Searching for the best lower bound from a fixed number of operators: 8 electrons in 6 orbitals of the molecule CSC1=CC1

The molecule C₄H₆S (SMILES CSC1=CC1, with its heavy atoms numbered from the left). Bond lengths in Å: C1–S 1.82; C3–C4 1.31. We keep 8 electrons in 6 localized RHF/6-31G orbitals, and freeze the other 38. Filled in the mean field: 1 = σ(C1–S), 2 = sp(S), 3 = π(C3–C4), 4 = p(S). Empty: 5 = π*(C3–C4), 6 = σ*(C1–S).

Let a_p and b_p remove an up and a down electron from orbital p, and E_pq = a_p†a_q + b_p†b_q. Then H = Σ h_pq E_pq + ½ Σ (pq|rs) (E_pq E_rs − δ_qr E_ps) is defined by these rounded integrals, with h_pq = h_qp and (pq|rs) = (qp|rs) = (rs|pq). Any others are set to zero. That can drop small repulsion integrals, apart from their mean field, which we add to h. With that and the rounding, this H is only a model of the active space. Energies are in millihartree.
h11 = −3134, h22 = −3164, h33 = −2091, h44 = −2843, h55 = −1882, h66 = −2367, h12 = −217, h16 = 311, h26 = 82, h34 = −113, h35 = −253, h45 = 150
(11|11) = 580, (11|22) = 368, (11|33) = 202, (11|44) = 380, (11|55) = 220, (11|66) = 512, (22|22) = 581, (22|33) = 194, (22|44) = 450, (22|55) = 220, (22|66) = 371, (33|33) = 458, (33|44) = 223, (33|55) = 462, (33|66) = 196, (44|44) = 457, (44|55) = 248, (44|66) = 361, (55|55) = 488, (55|66) = 213, (66|66) = 499
(12|12) = 24, (14|14) = 25, (15|15) = 2, (16|16) = 129, (24|24) = 79, (25|25) = 7, (26|26) = 42, (34|34) = 7, (35|35) = 137, (45|45) = 24, (46|46) = 18, (56|56) = 2
(11|12) = 36, (11|16) = 26, (11|26) = −57, (11|34) = 8, (11|35) = 36, (11|45) = −39, (22|12) = 2, (22|16) = −97, (22|26) = 20, (22|34) = 8, (22|35) = 44, (22|45) = −60, (33|12) = −3, (33|16) = −17, (33|26) = 2, (33|35) = −2, (33|45) = 49, (44|12) = 19, (44|16) = −79, (44|26) = −10, (44|34) = 12, (44|35) = 48, (44|45) = −50, (55|16) = −24, (55|26) = 3, (55|34) = 5, (55|35) = 15, (55|45) = 48, (66|12) = 18, (66|16) = 44, (66|26) = −38, (66|34) = 8, (66|35) = 35, (66|45) = −36
(12|16) = −13, (12|26) = −29, (12|45) = −6, (14|15) = −6, (14|24) = 22, (14|25) = −6, (14|46) = −19, (14|56) = 5, (15|24) = −6, (15|25) = 2, (15|46) = 5, (16|26) = −11, (16|34) = −3, (16|35) = −12, (16|45) = 14, (23|24) = −3, (24|25) = −22, (24|46) = −15, (24|56) = 5, (25|46) = 4, (25|56) = −2, (26|34) = 2, (26|35) = 3, (26|45) = 5, (34|35) = 28, (35|45) = −6, (46|56) = −5

E₀ is the lowest energy of this finite-basis H for 8 electrons with total spin 0. ⟨H⟩ is linear in the moments γ_pq = ⟨E_pq⟩ and Γ(pq|rs) = ⟨E_pq E_rs⟩ − δ_qr γ_ps, the spin-free one- and two-electron reduced density matrices (RDMs). As H is real, we can take the state to be real, with γ_pq = γ_qp and Γ(pq|rs) = Γ(rs|pq) = Γ(qp|sr). Minimizing ⟨H⟩ over all values of the moments that meet a chosen set of necessary conditions is a semidefinite program, and gives a lower bound (the variational 2-RDM method, or bootstrap).

Our operators are the excitations E_pq, the triplet excitations M_pq = √6 b_p†a_q, the singlet pairs S_pq = b_q a_p + b_p a_q, the triplet pairs T_pq = √6 a_q a_p, the hole pairs S† and T†, and c_p = √2 a_p and c†. The square roots only clear fractions. Averaging a state over all directions of its spin leaves γ and Γ unchanged, so we always do so, for trial states too. Then γ and Γ determine the averages of our operators' products. Normal ordering gives
⟨E_pq†E_rs⟩ = δ_pr γ_qs + Γ(qp|rs)
⟨M_pq†M_rs⟩ = 3δ_pr γ_qs − Γ(qp|rs) − 2Γ(qs|rp)
⟨S_pq†S_rs⟩ = Γ(pr|qs) + Γ(ps|qr)
⟨T_pq†T_rs⟩ = Γ(pr|qs) − Γ(ps|qr)
For holes, add 2δ_pq w_rs + 2δ_rs w_pq − δ_ps w_rq − δ_rq w_ps to each Γ(pq|rs), where w = δ − γ.

The N-representability conditions that we impose are:
- Sum rules, two for the number of electrons and one for the total spin: Σ γ_pp = 8, Σ_r Γ(pq|rr) = 7γ_pq and Σ_r Γ(pr|rq) = −2γ_pq.
- Box bounds: 0 ≤ γ_pp ≤ 2, 0 ≤ Γ(pp|qq) ≤ 4, and any other γ is within ±1 and Γ within ±2.
- ⟨A†A⟩ ≥ 0 for each single operator A above.
- The square O†O has ⟨O†O⟩ ≥ 0 for every real combination O of the operators in a chosen basis, so that their moment matrix ⟨A†B⟩ is positive semidefinite. It has a block for each type of operator, and the constant 1 counts as type E. Complete blocks give the P (S, T), Q (S†, T†) and G (E, M) conditions.

This H is small enough to diagonalize, so we do that first. To make a trial state, we take the main kets of the exact lowest state, and optimize and round their amplitudes. This trial state, which we don't normalize, gives an upper bound. In its kets, pq creates the singlet pair a_p†b_q† + a_q†b_p†, and pp creates a_p†b_p†.
ψ = 500|11 22 33 44⟩ − 99|11 22 44 55⟩ − 50|22 33 44 66⟩ − 14|11 33 44 66⟩ − 12|12 33 44 66⟩ − 11|11 22 34 55⟩ + 10|22 44 55 66⟩ − 9|11 22 33 55⟩ − 7|11 22 33 66⟩ + 4|11 22 35 44⟩ + 4|16 22 35 44⟩ − 3|11 22 33 45⟩ − 3|11 26 33 44⟩ + 3|11 44 55 66⟩ + 3|16 22 33 44⟩ − 3|16 22 33 45⟩ + 2|12 44 55 66⟩ + 2|14 22 33 56⟩ + |11 24 33 56⟩ − |11 26 35 44⟩ − |16 22 44 55⟩ + |22 34 55 66⟩
Its energy is U ≈ −13433.481, and its correlation energy, counted from its first ket, is 43. The orbitals hold 1.98, 2.00, 1.92, 2.00, 0.08 and 0.02 electrons. By the gap we mean U minus the lower bound, and by a gain or loss a rise or fall of the lower bound. We also solve with complete blocks beforehand, and use that bound and E₀ to judge our progress and decide when to stop.

We start with the operators that come nearest to annihilating ψ, those whose ⟨A†A⟩ in ψ is under 0.7 times its average over all states with this number and spin:
Block E: all but the constant, E11, E22, E33, E44, E51, E52, E53, E54, E61, E62, E63 and E64
Block M: all but M51, M52, M53, M54, M61, M62, M63 and M64
Block S: S15, S16, S25, S26, S35, S36, S45, S46, S55, S56, S66
Block S†: all but S55†, S56† and S66†
Block T: all but T12, T13, T14, T23, T24 and T34
Block T†: all but T56†
Block c: c5, c6
Block c†: all but c5† and c6†
The bound is then −14360.

We may add 9 operators, and want the smallest gap. We first choose them greedily. At each step we look for single operators or small groups that would rule out the current minimizer, and shortlist them, mainly by cheap estimates that use ψ. We try each candidate by solving again, and keep the one that raises the bound most per operator. Those that we show or work through are picked afterwards: the winner, and a sample that favours large gains and violations. Choices are made before rounding, and ties or very near ties are broken arbitrarily. Gains, losses and computed bounds follow from the rounded gaps, so a very small gain or loss shows as zero. Moments, matrix entries, weights and other diagnostics are each rounded from unrounded values, so they can disagree in the last digits, or show as zero when small. Numbers are computed in floating point unless they are called proved. Proved bounds are rounded outwards, and the windows between them come from the printed numbers, as do percentages. By the minimizer we mean the optimal moments, taken near their analytic centre if they aren't unique.

In tables, O combines the new operators, and perhaps some already in the basis, so that its square has a negative average at the minimizer.

Steps 1 and 2, showing only what we keep:
step | gap | add | O | ⟨O†O⟩ | in ψ | gain
1 | 927 | S66† | S11† − S12† + S66† | −12 | 3.0 | 409
2 | 518 | S55† | S12† + S44† + S55† | −12 | 3.7 | 335

The dual solution is a certificate: it writes ⟨H⟩ as the bound plus nonnegative terms, such as weighted squares. A term's slack is its value in ψ, so the slacks add up to the gap and show where the bound, or ψ, falls short. In a tight certificate, an operator's square can therefore have a large weight only if the operator nearly annihilates ψ. A certificate's split into squares isn't unique, so squares that we quote in different places can come from different splits.

Step 3. The gap is 182.7. We try 26 candidates, and show 11.
Terms with most slack, taking at most one from each block: 28(2 + Γ(16|45)) has 55; 24(2 − Γ(16|35)) has 47; 10(2 + Γ(15|46)) has 20.
(a) The minimizer has Γ(16|45) = −2 (−0.03 in ψ; coefficient 28 in ⟨H⟩, counting every term with this moment), γ11 = 1.95, γ55 = 0.09, Γ(16|61) = −0.02 and Γ(45|54) = −0.09. For O = E45 + 0.6 E61,
⟨O†O⟩ = [γ55 + Γ(45|54)] + 0.36[γ11 + Γ(16|61)] + 1.2Γ(16|45) = 0.00 + 0.69 − 2.40 = −1.71, against 0.68 in ψ.
Adding E61 would constrain Γ(16|45) and Γ(16|35), whose box-bound terms have slack 55 + 47 = 102. It gains 95.7.
(b) The minimizer has Γ(25|46) = −2 (0.00 in ψ; coefficient 8 in ⟨H⟩), Γ(26|45) = −2 (0.00 in ψ; coefficient 10 in ⟨H⟩), γ44 = 1.99, γ66 = 0.06, Γ(22|66) = 0.11, Γ(26|62) = −0.05 and Γ(44|55) = 0.18. For O = M26 − 0.6 M54,
⟨O†O⟩ = [3γ66 − 2Γ(22|66) − Γ(26|62)] + 0.36[3γ44 − 2Γ(44|55) − Γ(45|54)] + 1.2[2Γ(25|46) + Γ(26|45)] = 0.01 + 2.05 − 7.20 = −5.14, against 2.1 in ψ.
Adding M54 would constrain Γ(16|45), Γ(15|46), Γ(26|45) and Γ(25|46), whose box-bound terms have slack 55 + 20 + 20 + 16 = 111. It gains 51.7.
(c) The minimizer has Γ(26|35) = −2 (−0.01 in ψ; coefficient 6 in ⟨H⟩) and Γ(16|35) = 2 (0.03 in ψ; coefficient −24 in ⟨H⟩). For A = T13†, B = T23† and C = T56†,
⟨A†A⟩ = 6 − 3γ11 − 3γ33 + Γ(11|33) − Γ(13|31) = 0.00
⟨A†B⟩ = −3γ12 + Γ(12|33) − Γ(13|32) = 0.00, ⟨B†B⟩ = 6 − 3γ22 − 3γ33 + Γ(22|33) − Γ(23|32) = 0.00
⟨A†C⟩ = Γ(15|36) − Γ(16|35) = −2, ⟨B†C⟩ = Γ(25|36) − Γ(26|35) = 2, ⟨C†C⟩ = 6 − 3γ55 − 3γ66 + Γ(55|66) − Γ(56|65) = 5.56
So O = A − B + 0.6C has ⟨O†O⟩ = −2.8, against 2.0 in ψ.
Adding T56† would constrain Γ(16|45), Γ(16|35), Γ(15|46), Γ(26|45) and 2 more, whose box-bound terms have slack 55 + 47 + 20 + 20 + 28 = 170. It gains 0.1.
Gains from other candidates: E51 → 18.7; E62 → 30.8; E64 → 35.3; M51 → 79.6; M52 → 34.1; M64 → 94.4; S14 → 35.2; S56† → 71.8.
We keep E61, which moves an electron from σ(C1–S) to σ*(C1–S).

Step 4. The gap is 87.0. We try 26 candidates, and show 7.
Terms with most slack: 10(2 + Γ(15|46)) has 20; 10(2 + Γ(26|45)) has 20; 8.0(2 + Γ(25|46)) has 16.
The off-diagonal moments that lower the minimizer's energy most, relative to ψ, are Γ(15|46) = −2 (0.00 in ψ; coefficient 10 in ⟨H⟩), Γ(26|45) = −2 (0.00 in ψ; coefficient 10 in ⟨H⟩), Γ(25|46) = −2 (0.00 in ψ; coefficient 8 in ⟨H⟩) and Γ(26|35) = −2 (−0.01 in ψ; coefficient 6 in ⟨H⟩).
The minimizer has Γ(25|46) = −2 (0.00 in ψ; coefficient 8 in ⟨H⟩), Γ(26|45) = −2 (0.00 in ψ; coefficient 10 in ⟨H⟩), Γ(22|44) = 3.96, Γ(24|42) = −1.98, Γ(55|66) = 0.06 and Γ(56|65) = 0.05. For O = S56 + 0.8 S24,
⟨O†O⟩ = [Γ(55|66) + Γ(56|65)] + 0.64[Γ(22|44) + Γ(24|42)] + 1.6[Γ(25|46) + Γ(26|45)] = 0.11 + 1.27 − 6.40 = −5.02, against 1.3 in ψ.
Adding S24 would constrain Γ(26|45) and Γ(25|46), whose box-bound terms have slack 20 + 16 = 36. It gains 28.3.
Other candidates:
add | O | ⟨O†O⟩ | in ψ | gain
E53 | E26 + 0.6 E53 | −1.7 | 0.69 | 19.3
E64 | E15 + 0.6 E64 | −1.7 | 0.72 | 35.1
M52 | M46 − 0.6 M52 | −5.1 | 2.1 | 34.0
M54 | M26 − 0.6 M54 | −5.2 | 2.1 | 41.9
S56† | S24† + 0.8 S56† | −5.2 | 1.2 | 52.5
T14 | T56 + 0.3 T14 | −0.61 | 0.56 | 14.0
We keep S56†, which puts a singlet pair into π*(C3–C4) and σ*(C1–S).

Steps 5 to 8, showing only what we keep:
step | gap | add | O | ⟨O†O⟩ | in ψ | gain
5 | 34.5 | T56† | T23† − 0.5 T56† | −2.6 | 1.4 | 19.6
6 | 14.88 | E53 | E16 − E35 − 0.3 E53 + 0.3 E61 | −0.22 | 0.087 | 3.94
7 | 10.94 | S33 | S55 + 0.2 S33 | −0.093 | 0.0051 | 5.12
8 | 5.82 | E11, E33 | E66 − 0.8 E55 + 0.7 E11 − 0.7 E33 | −0.053 | 0.012 | 2.93

With 9 operators added, the bound is −13436.373 and the gap is 2.892.

Later choices can make earlier ones redundant, so we next try swaps. We take out each of the added operators in turn, try up to 20 likely others in its place, and list the best of them. For up to seven rounds we make the best swap, unless it gains very little. After the first round, a table may show only the best swap and a random sample of the others.

Swap 1. The gap is 2.892.
Terms with most slack: the square of E16 − 0.55 E35 − 0.42 E21 + 0.38 E45 + … with weight 135 has 0.7; the square of S44† + 0.55 S22† − 0.27 S45† + 0.15 S11† + … with weight 103 has 0.44.
take out | gap without it | put in | gap then
E11 | 5.79 | 1 | 3.61
E33 | 5.81 | 1 | 3.82
E53 | 10.30 | E62 | 9.59
E61 | 8.35 | E54 | 6.28
S33 | 2.903 | E54 | 1.759
S55† | 77.2 | E54 | 30.8
S56† | 44.4 | E54 | 4.80
S66† | 131.0 | M62 | 48.6
T56† | 7.08 | E54 | 1.766
Without S33, the minimizer has Γ(16|45) = −0.11 (−0.03 in ψ; coefficient 28 in ⟨H⟩). For A = E16, B = E45, C = E61 and D = E54,
⟨A†A⟩ = γ66 + Γ(16|61) = 0.0216
⟨A†B⟩ = Γ(16|54) = 0.0127, ⟨B†B⟩ = γ55 + Γ(45|54) = 0.010
⟨A†C⟩ = Γ(16|16) = −0.197, ⟨B†C⟩ = Γ(16|45) = −0.115, ⟨C†C⟩ = γ11 + Γ(16|61) = 1.97
⟨A†D⟩ = Γ(16|45) = −0.115, ⟨B†D⟩ = Γ(45|45) = −0.085, ⟨C†D⟩ = Γ(16|54) = 0.01, ⟨D†D⟩ = γ44 + Γ(45|54) = 1.92
So O = A + 0.6B + 0.13C + 0.1D has ⟨O†O⟩ = −0.0092, against 0.014 in ψ.
We swap S33 for E54.

Swap 2. The gap is 1.759.
Slack in each block or other part of the certificate, leaving out any that rounds to zero: E 0.88, M 0.26, S† 0.49, T† 0.13.
Terms with most slack: the square of E16 + 0.56 E66 − 0.47 E55 − 0.43 E33 + … with weight 139 has 0.54; the square of S44† + 0.72 S22† − 0.24 S45† + 0.22 S11† + … with weight 101 has 0.28.
take out | gap without it | put in | gap then
E11 | 10.06 | 1 | 2.349
E33 | 10.19 | 1 | 4.64
E53 | 9.88 | E62 | 8.99
E61 | 6.31 | E62 | 5.86
S56† | 4.82 | E64 | 2.924
T56† | 1.795 | E62 | 1.259
Without T56†, the minimizer has Γ(26|35) = −0.06 (−0.01 in ψ; coefficient 6 in ⟨H⟩) and Γ(26|62) = −0.0230 (−0.0218 in ψ; coefficient 42 in ⟨H⟩). For A = E26, B = E62, C = E53 and D = E61,
⟨A†A⟩ = γ66 + Γ(26|62) = 0.0038
⟨A†B⟩ = Γ(26|26) = −0.070, ⟨B†B⟩ = γ22 + Γ(26|62) = 1.97
⟨A†C⟩ = Γ(26|35) = −0.065, ⟨B†C⟩ = Γ(26|53) = 0.01, ⟨C†C⟩ = γ33 + Γ(35|53) = 1.92
⟨A†D⟩ = Γ(16|26) = 0.053, ⟨B†D⟩ = γ12 + Γ(16|62) = 0.00, ⟨C†D⟩ = Γ(16|53) = −0.01, ⟨D†D⟩ = γ11 + Γ(16|61) = 1.97
So O = A + 0.04B + 0.03C − 0.03D has ⟨O†O⟩ = −0.0022, against 0.0018 in ψ.
We swap T56† for E62.

Swap 3. The gap is 1.259.
Terms with most slack: the square of E66 − 0.99 E55 − 0.95 E33 + 0.94 E11 + … with weight 74 has 0.31; the square of S44† + 0.6 S22† + 0.38 S12† − 0.25 S45† + … with weight 110 has 0.29.
take out | gap without it | put in | gap then
E11 | 9.81 | 1 | 1.803
E33 | 9.93 | 1 | 4.25
E53 | 10.31 | T56† | 8.99
E54 | 2.632 | 1 | 2.438
E61 | 6.06 | M61 | 5.79
E62 | 1.795 | 1 | 1.640
S55† | 43.2 | E52 | 21.63
S56† | 37.4 | E64 | 2.423
S66† | 48.4 | S44 | 13.66
These swaps would gain very little, if anything, so we stop.

A greedy search favours the blocks that it has already opened. So for each block that lacks more than 6 operators at the start, we also try filling it first, and using the others only once it stops gaining. In both stages we undo any last steps that gain little per operator. These are the operators picked, with the gap after each:
Block E first: E61 → 546; E53 → 290.4; E62 → 192.0; E64 → 123.3; E54 → 77.2; E52 → 55.6; E51 → 51.6; E11 and E33 → 31.4.
Block M first: M61 → 614; M53 → 374; M64 → 266.4; M62 → 180.1; M51 → 126.2; M54 → 79.9; M52 → 54.4; M63 → 52.4; S55† → 23.57.
Block S first: S33 → 680; S11 → 449; S22 → 354; S44 → 271.3; S12 → 219.6; S14 → 180.0; S24 → 148.6; S34 → 124.7; E61 → 44.2.
We also try a beam search, with a tighter shortlist. It extends each basis by only its most promising candidates, and keeps the best four such bases of each size, counting those with equal gaps as one. It picks these, with the gap after each: S66† → 518; S55† → 182.7; E61 → 87.0; S56† → 34.5; E53 → 15.09; S33 → 9.96; E54 → 5.02; E11 and E33 → 1.766.

We can also work downwards, by completing blocks and then repeatedly dropping the new operators that the certificate needs least, until few enough are left:
blocks completed | new operators | gap with them all | left after pruning | gap
all | 47 | 0.532 | E11, E33, E53, E54, E61, E62, S55†, S56†, S66† | 1.259
We also try completing block E or block S, but even that doesn't beat the greedy choice, so we don't prune them.

The best choice that we kept is E11, E33, E53, E54, E61, E62, S55†, S56† and S66†, with a gap of 1.259 against the greedy 2.892. It has 7 operators in common with the greedy choice.

Completing every block, which gives all of P, Q and G, would leave a gap of 0.532. Adding the T1 and T2 conditions as well, ⟨O†O + OO†⟩ ≥ 0 for every cubic O, would leave 0.101.

The sum-of-squares certificate for the conditions that we chose, rounded to rational numbers and verified in exact arithmetic, proves E₀ ≥ −13434.741. These are some of its main squares:
weight | operator | slack
264 | E16 − 0.26 E21 + 0.16 E66 + 0.1 E61 + … | 0.11
179 | E35 + 0.2 E53 + 0.12 E43 − 0.05 E21 + … | 0.04
176 | S11† + 0.17 S26† + 0.1 S66† + 0.07 S16† + … | 0.003
120 | E26 + 0.23 E45 − 0.21 E66 + 0.2 E55 + … | 0.04
82 | S33† + 0.2 S55† − 0.13 S35† + 0.06 S45† + … | 0.01
69 | E55 + 0.98 E33 − 0.98 E11 − 0.95 E66 + … | 0.26
To see why E16 and E61 go together, note that E16|22 33 44 66⟩ = E61|11 22 33 44⟩. These kets have amplitudes −50 and 500 in ψ, so they cancel in E16 + 0.1 E61. Its square averages to 0.0023 in ψ, against 0.022 for E16 alone.
Note that E35|11 22 44 55⟩ = E53|11 22 33 44⟩. These kets have amplitudes −99 and 500 in ψ, so they cancel in E35 + 0.2 E53. Its square averages to 0.0018 in ψ, against 0.077 for E35 alone.
Note that S11†|22 33 44 66⟩ = S66†|11 22 33 44⟩. These kets have amplitudes −50 and 500 in ψ, so they cancel in S11† + 0.1 S66†. Its square averages to 0.00002 in ψ, against 0.039 for S11† alone.

With the trial state, we have proved −13434.741 ≤ E₀ ≤ −13433.481, a window of 1.260, or 2.9% of ψ's correlation energy. Our earlier diagonalization gave E₀ ≈ −13433.579, so the lower bound is off by 1.162 and the upper by 0.098.